A strict-correlation bound on the ground state of two electrons hopping on 6 sites of a face-centred cubic lattice

A finite lattice model has two spin-polarized electrons, at most one per site. With coordinates in units of 1/√2, the sites are A (1,1,0), B (1,0,1), C (0,1,1), D (1,2,1), E (0,3,1), F (1,1,2). The screened pair energy 100 exp(−r/3)/r is rounded to w = 72, 44, 32, 21 at squared distances r² = 1, 2, 3, 5. An attraction −w to each of D and F (−100 on the site itself) gives the rounded site energies v = A −116, B −116, C −144, D −172, E −104, F −172. With n_i counting the particles on site i, the Hamiltonian is Ĥ = T + Σ v_i n_i + W, where W is the total repulsion and T hops with amplitude −t = −3 along the bonds AB, AC, AD, BC, BF, CD, CF, DE, DF. E₀ is its lowest eigenvalue.

Bounds are rounded outwards (lower ones down, upper ones up). Gaps come from the printed numbers.

The pair energies are
   B  C  D  E  F
A 72 72 72 32 44
B    72 44 21 72
C       72 44 72
D          72 72
E             32

Upper bounds. Without hopping, the best configuration (list of occupied sites) is DF, with repulsion 72 and site energy −344, so E₀ ≤ −272. A trial vector from diagonalizing 15 states gives E₀ ≤ −273.6173, with ⟨n⟩ = A 0.01, B 0.01, C 0.02, D 0.97, E 0.01, F 0.98. Gaps are relative to the 1.6173 that hopping gains.

Lower bounds. For any potential u, Ĥ = (T + Σ (v_i + u_i) n_i) + (W − Σ u_i n_i). The first part describes free fermions, and is at least the sum of its lowest filled levels, which are rounded down here. The second is classical, and is at least its minimum over the 15 configurations.
1. Take u = 0. The filled levels sum to −175.8541 − 169.2284 = −345.0825. The classical minimum is 21, at BE. So E₀ ≥ −324.0825 (gap 3120%).
2. Take u = −v, which leaves bare hopping. The filled levels sum to −9.8844 − 2.2042 = −12.0886. The classical minimum is 72 − 344 = −272, at DF. So E₀ ≥ −284.0886 (gap 647%).
3. Take the mean field of the trial occupations, Σ_{j≠i} w_ij ⟨n_j⟩, rounded and shifted: u = (42, 43, 69, 1, 30, 0). The filled levels sum to −174.8611 − 168.6066 = −343.4677. The classical minimum is 44 − 99 = −55, at CE. So E₀ ≥ −398.4677 (gap 7720%).
4. Maximize over u, which is Kohn–Sham theory with the strictly correlated functional, and round: u = (12, 12, 40, 40, 0, 40). The filled levels sum to −136.1462 − 129.4881 = −265.6343. The classical minimum is 44 − 52 = −8, at AF (tied with BD, CD, CF, DF and EF). So E₀ ≥ −273.6343 (gap 1.1%).

Before u is rounded, mixtures of the free ground states and of the classical minima share one density, A 0.01, B 0.01, C 0.02, D 0.97, E 0.01, F 0.98 (uncertified). The determinant of the filled levels is itself a trial state, with energy at most −273.6. The gap of 0.0170 has two sources: the trial vector lies 0.0072 above step 4's sum of levels and 0.0098 above its classical minimum. Six of the vector's likeliest configurations are
configuration | repulsion W | Σu | W − Σu above its minimum | probability
DF | 72 | 80 | 0 | 0.945
BD | 44 | 52 | 0 | 0.012
AF | 44 | 52 | 0 | 0.012
CD | 72 | 80 | 0 | 0.010
EF | 32 | 40 | 0 | 0.010
CF | 72 | 80 | 0 | 0.010

Changing the hopping, with u optimized anew and each gap relative to that hopping's gain:
t | E₀ ≥, with u = 0 | E₀ ≥, best u | E₀ ≤ | gap
2 | −323.5 | −272.72665 | −272.72316 | 0.48%
3 | −324.1 | −273.6343 | −273.6173 | 1.1%
5 | −326.0 | −276.459 | −276.348 | 2.6%
15 | −345.2 | −303.45 | −301.01 | 8.4%
50 | −462.5 | −434.75 | −428.12 | 4.2%
200 | −1058.1 | −1034.69 | −1028.15 | 0.86%